# A lower bound from separate bonds, with squares for the couplings between them: 8 electrons in 6 orbitals of the molecule CN(C)CN

The molecule C₃H₁₀N₂ (SMILES CN(C)CN, with its heavy atoms numbered from the left). Bond lengths in Å: N2–C4 1.45; C3–H10 1.09. We keep 8 electrons in 6 atom-centred combinations of RHF/6-31G orbitals, and freeze the other 34. They are 1 = sp(N2→C4), 2 = sp(C4→N2), 3 = sp(C3→H10), 4 = s(H10), 5 = sp(N2), 6 = sp(N5). Only the Coulomb integrals (pp|qq) and the larger exchange integrals (pq|pq) are kept, and the mean field of the others is included in h. Off-diagonal elements of h that are smaller than 20 millihartree are dropped.

H = Σ h_pq E_pq + ½ Σ (pq|rs) (E_pq E_rs − δ_qr E_ps), where E_pq = a†_p↑ a_q↑ + a†_p↓ a_q↓. It is defined by these rounded integrals, in units of 5 millihartree, with h_pq = h_qp and (pq|rs) = (qp|rs) = (rs|pq). Any others are zero.
h11 = −685, h22 = −536, h33 = −475, h44 = −389, h55 = −632, h66 = −475, h12 = −93, h13 = 17, h15 = −13, h24 = −5, h25 = −13, h26 = −8, h34 = −80, h35 = −7
(11|11) = 189, (11|22) = 103, (11|33) = 61, (11|44) = 45, (11|55) = 131, (11|66) = 47, (22|22) = 156, (22|33) = 45, (22|44) = 33, (22|55) = 75, (22|66) = 60, (33|33) = 159, (33|44) = 98, (33|55) = 60, (33|66) = 27, (44|44) = 165, (44|55) = 47, (44|66) = 23, (55|55) = 142, (55|66) = 43, (66|66) = 144
(15|15) = 12

Proved bounds are rounded outwards, the gaps between them come from the printed numbers, and a number after “at most” is rounded up. Means, estimates and other approximate numbers below are rounded one at a time, so a list of them can miss its exact total in the last digit, and one that shows as zero may just be small. The bounds and gains that are used to compare choices come from unrounded coefficients, so a proof with rounded ones can differ from them. Choices that are combined are tuned again together, so their gains do not simply add.

The aim is to bound the lowest energy E of 8 electrons from below, while solving nothing larger than two orbitals. Write E12 for E_pq with p = 1 and q = 2, n1 = E11, T12 = E12 + E21, d1 = n1 (n1 − 1)/2 for double occupation, and |X|² = X†X.

An exchange integral K = (pq|pq) contributes −½ K n_p n_q − 2K S_p·S_q + K P_pq to H, where S_p is the spin in orbital p and P_pq = (E_pq² + E_qp²)/2 moves a pair. Between fragments, count its first term as part of the Coulomb repulsion.

## Choosing the fragments

Keep together pairs of orbitals that form bonds in the Hartree–Fock state, and give each fragment the number of electrons that it has there, rounded:
A: orbitals 1 and 2, joined by h12 = −93, with two electrons
B: orbitals 3 and 4, joined by h34 = −80, with two electrons
C: orbital 5, with two electrons
F: orbital 6, with two electrons
Solving each bond in the mean field of the rest gives occupations near m = (1.1, 0.9, 1.1, 0.9, 2, 2). The potential that these put on each orbital from the other fragments is (451.6, 349.2, 281.6, 219.2, 399.3, 242.1). Measure each fragment's excess of electrons Q, and each bond's dipole D, from them:
QA = n1 + n2 − 2, QB = n3 + n4 − 2, QC = n5 − 2, QF = n6 − 2
DA = (n1 − n2)/2 − 0.1, DB = (n3 − n4)/2 − 0.1

Then, with the mean field's double counting as the constant,
H = −1300.44 + HA + HB + HC + HF + W + 17 T13 − 13 T15 − 5 T24 − 13 T25 − 8 T26 − 7 T35 − 24 S1·S5 + 12 P15
HA = −233.4 n1 − 186.8 n2 + 189 d1 + 156 d2 + 103 n1 n2 − 93 T12
HB = −193.4 n3 − 169.8 n4 + 159 d3 + 165 d4 + 98 n3 n4 − 80 T34
HC = −232.7 n5 + 142 d5
HF = −232.9 n6 + 144 d6
W = 46 QA QB + 100 QA QC + 53.5 QA QF + 14 QA DB + 53.5 QB QC + 25 QB QF + 14 QB DA + 43 QC QF + 50 QC DA + 13 QC DB − 13 QF DA + 4 QF DB + 4 DA DB

## A trial state

Each bond's lowest singlet comes from a 3 × 3 matrix. With the electrons created in the order of their orbitals, up before down, the fragments' states are close to
φA = 48|20⟩ + 50|↑↓⟩ − 50|↓↑⟩ + 36|02⟩, with ⟨HA⟩ ≈ −473.31 and ⟨DA²⟩ ≈ 0.41
φB = 47|20⟩ + 50|↑↓⟩ − 50|↓↑⟩ + 36|02⟩, with ⟨HB⟩ ≈ −397.82 and ⟨DB²⟩ ≈ 0.40
φC = |2⟩, with ⟨HC⟩ ≈ −323.40
φF = |2⟩, with ⟨HF⟩ ≈ −321.80
From the unrounded means, their product Φ has an energy of about −2816.77. Mixing in a little of what the couplings do to it, in amounts that are tuned numerically with the whole of H, gives
ψ = (1 − 0.04 E13 − 0.02 E14 + 0.02 E15 − 0.01 E16 + 0.03 E23 + 0.02 E25 + 0.04 E26 − 0.04 E31 − 0.03 E32 + 0.03 E35 + 0.02 E41 − 0.01 E45) Φ
and summing exactly over its determinants shows that E ≤ −2819.55.

## A first bound

Each T lies between −2 and 2, so the hops between fragments contribute at least −126. Each P_pq − 2 S_p·S_q is at least −1, as its two parts act on different occupations, so the exchange contributes at least −12. W has only cross terms, and since 2xy ≥ −x² − y², it becomes a sum of squares once enough of each Q² and D² is added. What is added is subtracted from that fragment's Hamiltonian. The amounts are tuned numerically. A Q² costs nothing so long as the fragment still prefers its own number of electrons, but a D² costs its mean value, so the tuning keeps those small.

Completing squares exactly, with the last Q eliminated, confirms that
W + 73.4 QA² + 71.9 QB² + 104.5 QC² + 104.1 QF² + 11.1 DA² + 2.4 DB² ≥ 0.
Subtract from each fragment's Hamiltonian all the terms that were added for it to complete squares, and also μQ, with μ = 49, which changes nothing as the Q add up to zero. Its lowest levels with each number of electrons, rounded down, are then these.

| fragment | 0 | 1 | 2 | 3 | 4 |
| --- | --- | --- | --- | --- | --- |
| A | −195.72 | −333.00 | −477.90 | −470.26 | −475.12 |
| B | −189.63 | −285.96 | −398.79 | −389.64 | −396.03 |
| C | −320.00 | −288.20 | −323.40 | none | none |
| F | −318.40 | −288.00 | −321.80 | none | none |

Adding the lowest of each gives E ≥ −1300.44 − 126 − 12 − 477.9 − 398.79 − 323.4 − 321.8 = −2960.33.

The lower bound is at most 140.78 below the upper bound. Evaluating each nonnegative part in ψ shows where that slack lies.

| part | slack |
| --- | --- |
| the bound on the hops | 120.70 |
| the bound on the exchange | 12.00 |
| the quadratic form | 6.71 |
| fragment A, above its lowest level | 0.71 |
| fragment B, above its lowest level | 0.51 |
| fragment C, above its lowest level | 0.05 |
| fragment F, above its lowest level | 0.09 |
| rounding of the total and of the rows above | 0.01 |

## What to improve

The couplings lower the energy from Φ to ψ by only about 2.78, as they act at second order, while this bound pays for them at first order. The cure is to use squares whose large part gives zero on Φ.

For the hops, it may help to use each bond's bonding and antibonding orbitals, which are nearly full and nearly empty unless the bond is stretched. Name them after the bond, with a star for antibonding. Before normalizing, simple ones are
A = (1, 1) and A* = (1, −1) on orbitals 1 and 2, with ⟨nA*⟩ ≈ 0.02 in φA
B = (1, 1) and B* = (1, −1) on orbitals 3 and 4, with ⟨nB*⟩ ≈ 0.02 in φB
Between the normalized orbitals, the hops are
6 T(A, B) + 11 T(A, B*) + 11 T(A*, B) + 6 T(A*, B*) − (26/√2) T(A, 5) − (8/√2) T(A, 6) + (8/√2) T(A*, 6) − (7/√2) T(B, 5) − (7/√2) T(B*, 5)

With the best coefficients, better squares would gain this much (computed, not proved).

| better squares for | gain |
| --- | --- |
| the hops as they stand | 94.62 |
| the hops in terms of bonding and antibonding orbitals | 115.23 |
| the exchange | 10.96 |
| the dipoles | 5.36 |

Combined with the exchange and the dipoles, the two ways of treating the hops would gain about 118.20 and 135.63 in all, when tuned together. Treat the hops in terms of bonding and antibonding orbitals, the exchange and the dipoles.

Besides rounding, two things can make a proof fall short: its tuning leaves safety margins, and it doesn't split a coupling between two fragments if either unrounded part would be under a fifth of it.

## Squares for the hops that Pauli's principle blocks

A hop τ T between two nearly full orbitals p and q can hardly act. Summing over spin, |α a_p† − τ a_q†|²/α = τ T_pq + α (2 − n_p) + (τ²/α)(2 − n_q), in which both new terms nearly vanish on Φ. Between two nearly empty orbitals, use |α a_p + τ a_q|²/α in the same way. With α tuned, and rounding up,
6 T(A, B) + 5.78(2 − nA) + 6.23(2 − nB) ≥ 0
6 T(A*, B*) + 5.4 nA* + 6.67 nB* ≥ 0
−(26/√2) T(A, 5) + 12.91(2 − nA) + 26.2(2 − n5) ≥ 0
−(8/√2) T(A, 6) + 2.29(2 − nA) + 14(2 − n6) ≥ 0
−(7/√2) T(B, 5) + 3.62(2 − nB) + 6.78(2 − n5) ≥ 0

## Squares for the charge transfer

Let [Q > 0] and [Q < 0] project on too many and too few electrons in the fragment of orbital p. Removing an electron from p either starts from Q > 0 or ends at Q < 0, so, summing over spin,
|α a_p [Q > 0] + τ a_q|²/α + |α′ a_p† [Q < 0] − τ a_q†|²/α′ = τ T_pq + α n_p [Q > 0] + (τ²/α) n_q + α′ (2 − n_p) [Q < 0] + (τ²/α′)(2 − n_q).
The terms with α and α′ act only on ionized fragments, whose levels have room to come down. A hop's coefficient can be split into a part τ for each of its ends, to use the room in both fragments. With tuned values, and rounding up,
11 T(A, B*) + 10.53 nA [QA > 0] + 11.5 nB* + 115(2 − nA) [QA < 0] + 1.06(2 − nB*) ≥ 0
11 T(A*, B) + 15.4 nB [QB > 0] + 7.86 nA* + 136(2 − nB) [QB < 0] + 0.89(2 − nA*) ≥ 0
(8/√2) T(A*, 6) + 89(2 − n6) [QF < 0] + 0.36(2 − nA*) ≥ 0
−(4/√2) T(B*, 5) + 29 nB* [QB > 0] + 0.28 n5 + 4.7(2 − nB*) [QB < 0] + 1.71(2 − n5) ≥ 0
−(3/√2) T(B*, 5) + 18(2 − n5) [QC < 0] + 0.25(2 − nB*) ≥ 0

## Squares for the exchange

The spin S_p of one orbital in a bond turns the bond's singlet into its triplet. So does the anti-Hermitian spin current S_pq − S_qp, where S_pq = ½ a_p† σ a_q with σ the Pauli matrices. A combination Y of the two annihilates the singlet if, apart from its sign, the current's coefficient is the covalent amplitude divided by the sum of the ionic ones. Rounding that gives
Y1 = S1 − 0.6(S12 − S21)

The spin of a filled or empty orbital gives zero on Φ as it is, so there Y_p = S_p. For a spin S_r in another fragment, summing over components, |α Y_p + ½ τ S_r|²/α = τ S_p·S_r + α |Y_p|² + (τ²/4α) S_r², and α can grow until an excited level of p's fragment comes down to its ground state. With tuned values, and rounding up,
−24 S1·S5 + 6.35|Y1|² + 22.7 S5² ≥ 0

Removing a pair from orbital p, with b_p = a_p↓ a_p↑, either starts from Q > 0 in its fragment or ends at Q < −1. With brackets for the projectors on these, and e_p = 1 − n_p + d_p for an empty orbital, the squares |α b_p [Q > 0] + τ b_q|²/α + |α′ b_p† [Q < −1] + τ b_q†|²/α′ give, after rounding up,
12 P15 + 45.2 e5 [QC < −1] + 3.19 e1 ≥ 0

## Squares for the dispersion

Give half of each product of two dipoles to each of its bonds. The terms of W with a dipole are then Σ D V, where the fields are
VA = 14 QB + 50 QC − 13 QF + 2 DB
VB = 14 QA + 13 QC + 4 QF + 2 DA
D doesn't vanish on a bond's state φ, but the anti-Hermitian current E_pq − E_qp excites φ in nearly the same way. So R = D + y (E_pq − E_qp) nearly annihilates it, when y minimizes the length of Rφ:
RA = DA − 0.41(E12 − E21), with ⟨|RA|²⟩ ≈ 0.001 in φA
RB = DB − 0.41(E34 − E43), with ⟨|RB|²⟩ ≈ 0.000 in φB
The current drops out of the cross term of the square w |R + V/2w|² = w |R|² + D V + V²/4w, because it commutes with V. That replaces D V by −V²/4w, a polarization energy, and subtracts w |R|² from the bond's Hamiltonian. So w can grow until that brings one of the bond's other levels down to φ. Tuning all the coefficients together gives w = 54.2 for A and w = 16.3 for B. What is left of W is its terms with two Q, which we call W′.

## The improved bound

Completing squares exactly, with the last Q eliminated, confirms that
W′ − VA²/216.8 − VB²/65.2 + 49.1 QA² + 7.4 QB² + 64.7 QC² + 28.8 QF² + 0.2 DA² + 0.2 DB² ≥ 0.
Subtract from each fragment's Hamiltonian all the terms that were added for it to complete squares, and also μQ, with μ = 44, which changes nothing as the Q add up to zero. Its lowest levels with each number of electrons, rounded down, are then these.

| fragment | 0 | 1 | 2 | 3 | 4 |
| --- | --- | --- | --- | --- | --- |
| A | −386.60 | −476.24 | −477.31 | −475.76 | −415.93 |
| B | −245.49 | −400.55 | −401.33 | −399.43 | −253.31 |
| C | −321.38 | −323.40 | −323.96 | none | none |
| F | −233.20 | −320.70 | −321.80 | none | none |

Adding the lowest of each gives E ≥ −1300.44 − 477.31 − 401.33 − 323.96 − 321.8 = −2824.84.

The lower bound is at most 5.29 below the upper bound. Evaluating each nonnegative part in ψ shows where that slack lies.

| part | slack |
| --- | --- |
| the squares for T(A, B) | 0.44 |
| the squares for T(A, B*) | 1.12 |
| the squares for T(A*, B) | 0.77 |
| the squares for T(A*, B*) | 0.23 |
| the squares for T(A, 5) | 0.28 |
| the squares for T(A, 6) | 0.05 |
| the squares for T(A*, 6) | 0.13 |
| the squares for T(B, 5) | 0.14 |
| the squares for T(B*, 5) | 0.74 |
| the squares for S1·S5 | 0.04 |
| the squares for P15 | 0.48 |
| the square with RA | 0.07 |
| the square with RB | 0.06 |
| the quadratic form | 0.25 |
| fragment A, above its lowest level | 0.24 |
| fragment B, above its lowest level | 0.24 |
| fragment C, above its lowest level | 0.00 |
| fragment F, above its lowest level | 0.00 |
| rounding of the total and of the rows above | 0.01 |

## Result

So −2824.84 ≤ E ≤ −2819.55 is proved for this Hamiltonian. The window is 5.29 wide (about 26 millihartree). Diagonalizing in floating point gives E ≈ −2819.72, which isn't part of the proof.

# The same method for 8 electrons in 6 orbitals of the molecule CN(C)CN with its N2–C4 bond stretched to 1.95 Å

The molecule C₃H₁₀N₂ (SMILES CN(C)CN, with its heavy atoms numbered from the left), with its N2–C4 bond stretched from 1.45 to 1.95 Å. Bond lengths in Å: C3–H10 1.09. We keep 8 electrons in 6 atom-centred combinations of RHF/6-31G orbitals, and freeze the other 34. They are 1 = sp(N2→C4), 2 = sp(C4→N2), 3 = sp(C3→H10), 4 = s(H10), 5 = sp(N2), 6 = sp(N5). Only the Coulomb integrals (pp|qq) and the larger exchange integrals (pq|pq) are kept, and the mean field of the others is included in h. Off-diagonal elements of h that are smaller than 20 millihartree are dropped.

H = Σ h_pq E_pq + ½ Σ (pq|rs) (E_pq E_rs − δ_qr E_ps), where E_pq = a†_p↑ a_q↑ + a†_p↓ a_q↓. It is defined by these rounded integrals, in units of 5 millihartree, with h_pq = h_qp and (pq|rs) = (qp|rs) = (rs|pq). Any others are zero.
h11 = −614, h22 = −465, h33 = −463, h44 = −381, h55 = −610, h66 = −452, h12 = −40, h13 = 21, h15 = −14, h24 = −4, h25 = −13, h26 = −8, h34 = −81, h35 = −4
(11|11) = 158, (11|22) = 76, (11|33) = 61, (11|44) = 45, (11|55) = 124, (11|66) = 41, (22|22) = 134, (22|33) = 39, (22|44) = 29, (22|55) = 60, (22|66) = 59, (33|33) = 159, (33|44) = 98, (33|55) = 59, (33|66) = 25, (44|44) = 164, (44|55) = 46, (44|66) = 21, (55|55) = 149, (55|66) = 37, (66|66) = 144
(15|15) = 12

The aim is to bound the lowest energy E of 8 electrons from below, while solving nothing larger than two orbitals.

## Choosing the fragments

Keep together pairs of orbitals that form bonds in the Hartree–Fock state, and give each fragment the number of electrons that it has there, rounded:
A: orbitals 1 and 2, joined by h12 = −40, with two electrons
B: orbitals 3 and 4, joined by h34 = −81, with two electrons
C: orbital 5, with two electrons
F: orbital 6, with two electrons
Solving each bond in the mean field of the rest gives occupations near m = (1.1, 0.9, 1.1, 0.9, 2, 2). The potential that these put on each orbital from the other fragments is (425.6, 307, 270.2, 209.6, 364.1, 218.6). Measure each fragment's excess of electrons Q, and each bond's dipole D, from them:
QA = n1 + n2 − 2, QB = n3 + n4 − 2, QC = n5 − 2, QF = n6 − 2
DA = (n1 − n2)/2 − 0.1, DB = (n3 − n4)/2 − 0.1

Then, with the mean field's double counting as the constant,
H = −1197.86 + HA + HB + HC + HF + W + 21 T13 − 14 T15 − 4 T24 − 13 T25 − 8 T26 − 4 T35 − 24 S1·S5 + 12 P15
HA = −188.4 n1 − 158 n2 + 158 d1 + 134 d2 + 76 n1 n2 − 40 T12
HB = −192.8 n3 − 171.4 n4 + 159 d3 + 164 d4 + 98 n3 n4 − 81 T34
HC = −245.9 n5 + 149 d5
HF = −233.4 n6 + 144 d6
W = 43.5 QA QB + 89 QA QC + 50 QA QF + 13 QA DB + 52.5 QB QC + 23 QB QF + 19 QB DA + 37 QC QF + 58 QC DA + 13 QC DB − 18 QF DA + 4 QF DB + 6 DA DB

## A trial state

Each bond's lowest singlet comes from a 3 × 3 matrix. With the electrons created in the order of their orbitals, up before down, the fragments' states are close to
φA = 38|20⟩ + 50|↑↓⟩ − 50|↓↑⟩ + 28|02⟩, with ⟨HA⟩ ≈ −323.55 and ⟨DA²⟩ ≈ 0.30
φB = 47|20⟩ + 50|↑↓⟩ − 50|↓↑⟩ + 36|02⟩, with ⟨HB⟩ ≈ −400.69 and ⟨DB²⟩ ≈ 0.40
φC = |2⟩, with ⟨HC⟩ ≈ −342.80
φF = |2⟩, with ⟨HF⟩ ≈ −322.80
From the unrounded means, their product Φ has an energy of about −2587.70. Mixing in a little of what the couplings do to it, in amounts that are tuned numerically with the whole of H, gives
ψ = (1 − 0.03 DA DB − 0.07 E13 − 0.05 E14 + 0.07 E15 + 0.03 E23 + 0.06 E25 + 0.06 E26 − 0.06 E31 − 0.03 E32 + 0.02 E35 + 0.03 E41) Φ
and summing exactly over its determinants shows that E ≤ −2592.08.

## A first bound

Each T lies between −2 and 2, so the hops between fragments contribute at least −128. Each P_pq − 2 S_p·S_q is at least −1, as its two parts act on different occupations, so the exchange contributes at least −12.

Completing squares exactly, with the last Q eliminated, confirms that
W + 55.7 QA² + 94.5 QB² + 86.8 QC² + 81.8 QF² + 20.3 DA² + 3 DB² ≥ 0.
Subtract from each fragment's Hamiltonian all the terms that were added for it to complete squares, and also μQ, with μ = 4, which changes nothing as the Q add up to zero. Its lowest levels with each number of electrons, rounded down, are then these.

| fragment | 0 | 1 | 2 | 3 | 4 |
| --- | --- | --- | --- | --- | --- |
| A | −215.01 | −272.30 | −330.20 | −326.60 | −327.81 |
| B | −370.03 | −355.05 | −401.92 | −370.11 | −399.43 |
| C | −339.20 | −328.70 | −342.80 | none | none |
| F | −319.20 | −311.20 | −322.80 | none | none |

Adding the lowest of each gives E ≥ −1197.86 − 128 − 12 − 330.2 − 401.92 − 342.8 − 322.8 = −2735.58.

The lower bound is at most 143.50 below the upper bound.

| part | slack |
| --- | --- |
| the bound on the hops | 120.17 |
| the bound on the exchange | 12.01 |
| the quadratic form | 9.40 |
| fragment A, above its lowest level | 1.11 |
| fragment B, above its lowest level | 0.76 |
| fragment C, above its lowest level | 0.01 |
| fragment F, above its lowest level | 0.04 |

## What to improve

The couplings lower the energy from Φ to ψ by only about 4.38, as they act at second order, while this bound pays for them at first order.

For the hops, it may help to use each bond's bonding and antibonding orbitals, which are nearly full and nearly empty unless the bond is stretched. Before normalizing, simple ones are
A = (1, 1) and A* = (1, −1) on orbitals 1 and 2, with ⟨nA*⟩ ≈ 0.09 in φA
B = (1, 1) and B* = (1, −1) on orbitals 3 and 4, with ⟨nB*⟩ ≈ 0.02 in φB
Between the normalized orbitals, the hops are
8.5 T(A, B) + 12.5 T(A, B*) + 12.5 T(A*, B) + 8.5 T(A*, B*) − (27/√2) T(A, 5) − (1/√2) T(A*, 5) − (8/√2) T(A, 6) + (8/√2) T(A*, 6) − (4/√2) T(B, 5) − (4/√2) T(B*, 5)

With the best coefficients, better squares would gain this much (computed, not proved).

| better squares for | gain |
| --- | --- |
| the hops as they stand | 86.46 |
| the hops in terms of bonding and antibonding orbitals | 107.77 |
| the exchange | 10.53 |
| the dipoles | 7.51 |

Combined with the exchange and the dipoles, the two ways of treating the hops would gain about 110.27 and 125.43 in all, when tuned together. Treat the hops in terms of bonding and antibonding orbitals, the exchange and the dipoles.

## Squares for the hops that Pauli's principle blocks

With α tuned, and rounding up,
8.5 T(A, B) + 3.97(2 − nA) + 18.2(2 − nB) ≥ 0
8.5 T(A*, B*) + 3.83 nA* + 18.9 nB* ≥ 0
−(27/√2) T(A, 5) + 15.99(2 − nA) + 22.8(2 − n5) ≥ 0
−(8/√2) T(A, 6) + 1.6(2 − nA) + 20(2 − n6) ≥ 0
−(4/√2) T(B, 5) + 5(2 − nB) + 1.6(2 − n5) ≥ 0

## Squares for the charge transfer

With tuned values, and rounding up,
4 T(A, B*) + 1.98 nA [QA > 0] + 8.1 nB* + 22(2 − nA) [QA < 0] + 0.73(2 − nB*) ≥ 0
8.5 T(A, B*) + 34 nB* [QB > 0] + 2.13 nA + 18.1(2 − nB*) [QB < 0] + 4(2 − nA) ≥ 0
12.5 T(A*, B) + 23.9 nB [QB > 0] + 6.54 nA* + 65(2 − nB) [QB < 0] + 2.41(2 − nA*) ≥ 0
−(1/√2) T(A*, 5) + 1.4(2 − n5) [QC < 0] + 0.36(2 − nA*) ≥ 0
(8/√2) T(A*, 6) + 36(2 − n6) [QF < 0] + 0.89(2 − nA*) ≥ 0
−(4/√2) T(B*, 5) + 11 nB* [QB > 0] + 0.73 n5 + 5(2 − nB*) [QB < 0] + 1.6(2 − n5) ≥ 0

## Squares for the exchange

The spin S_p of one orbital in a bond turns the bond's singlet into its triplet. So does the anti-Hermitian spin current S_pq − S_qp, where S_pq = ½ a_p† σ a_q with σ the Pauli matrices. A combination Y of the two annihilates the singlet if, apart from its sign, the current's coefficient is the covalent amplitude divided by the sum of the ionic ones. Rounding that gives
Y1 = S1 − 0.76(S12 − S21)

With tuned values, and rounding up,
−24 S1·S5 + 9|Y1|² + 16 S5² ≥ 0

Removing a pair from orbital p, with b_p = a_p↓ a_p↑, either starts from Q > 0 in its fragment or ends at Q < −1. With brackets for the projectors on these, and e_p = 1 − n_p + d_p for an empty orbital, the squares |α b_p [Q > 0] + τ b_q|²/α + |α′ b_p† [Q < −1] + τ b_q†|²/α′ give
12 P15 + 49 e5 [QC < −1] + 2.94 e1 ≥ 0

## Squares for the dispersion

The terms of W with a dipole are then Σ D V, where the fields are
VA = 19 QB + 58 QC − 18 QF + 3 DB
VB = 13 QA + 13 QC + 4 QF + 3 DA
D doesn't vanish on a bond's state φ, but the anti-Hermitian current E_pq − E_qp excites φ in nearly the same way. So R = D + y (E_pq − E_qp) nearly annihilates it, when y minimizes the length of Rφ:
RA = DA − 0.33(E12 − E21), with ⟨|RA|²⟩ ≈ 0.002 in φA
RB = DB − 0.41(E34 − E43), with ⟨|RB|²⟩ ≈ 0.000 in φB
Tuning all the coefficients together gives w = 45.4 for A and w = 29.1 for B.

## The improved bound

Completing squares exactly, with the last Q eliminated, confirms that
W′ − VA²/181.6 − VB²/116.4 + 47.5 QA² + 5.7 QB² + 61.3 QC² + 35.3 QF² + 0.3 DA² + 1.1 DB² ≥ 0.
Subtract from each fragment's Hamiltonian all the terms that were added for it to complete squares, and also μQ, with μ = 4, which changes nothing as the Q add up to zero. Its lowest levels with each number of electrons, rounded down, are then these.

| fragment | 0 | 1 | 2 | 3 | 4 |
| --- | --- | --- | --- | --- | --- |
| A | −287.84 | −339.33 | −341.79 | −341.03 | −324.22 |
| B | −239.17 | −402.71 | −404.24 | −402.35 | −236.31 |
| C | −341.00 | −343.33 | −344.26 | none | none |
| F | −245.20 | −320.70 | −322.80 | none | none |

Adding the lowest of each gives E ≥ −1197.86 − 341.79 − 404.24 − 344.26 − 322.8 = −2610.95.

The lower bound is at most 18.87 below the upper bound.

| part | slack |
| --- | --- |
| the squares for T(A, B) | 1.14 |
| the squares for T(A, B*) | 4.17 |
| the squares for T(A*, B) | 2.81 |
| the squares for T(A*, B*) | 0.71 |
| the squares for T(A, 5) | 1.18 |
| the squares for T(A*, 5) | 0.68 |
| the squares for T(A, 6) | 0.14 |
| the squares for T(A*, 6) | 0.89 |
| the squares for T(B, 5) | 0.18 |
| the squares for T(B*, 5) | 1.50 |
| the squares for S1·S5 | 0.06 |
| the squares for P15 | 0.32 |
| the square with RA | 0.15 |
| the square with RB | 0.04 |
| the quadratic form | 0.71 |
| fragment A, above its lowest level | 3.70 |
| fragment B, above its lowest level | 0.48 |
| fragment C, above its lowest level | 0.00 |
| fragment F, above its lowest level | 0.01 |

## Result

So −2610.95 ≤ E ≤ −2592.08 is proved for this Hamiltonian. The window is 18.87 wide (about 94 millihartree). Diagonalizing in floating point gives E ≈ −2592.41, which isn't part of the proof.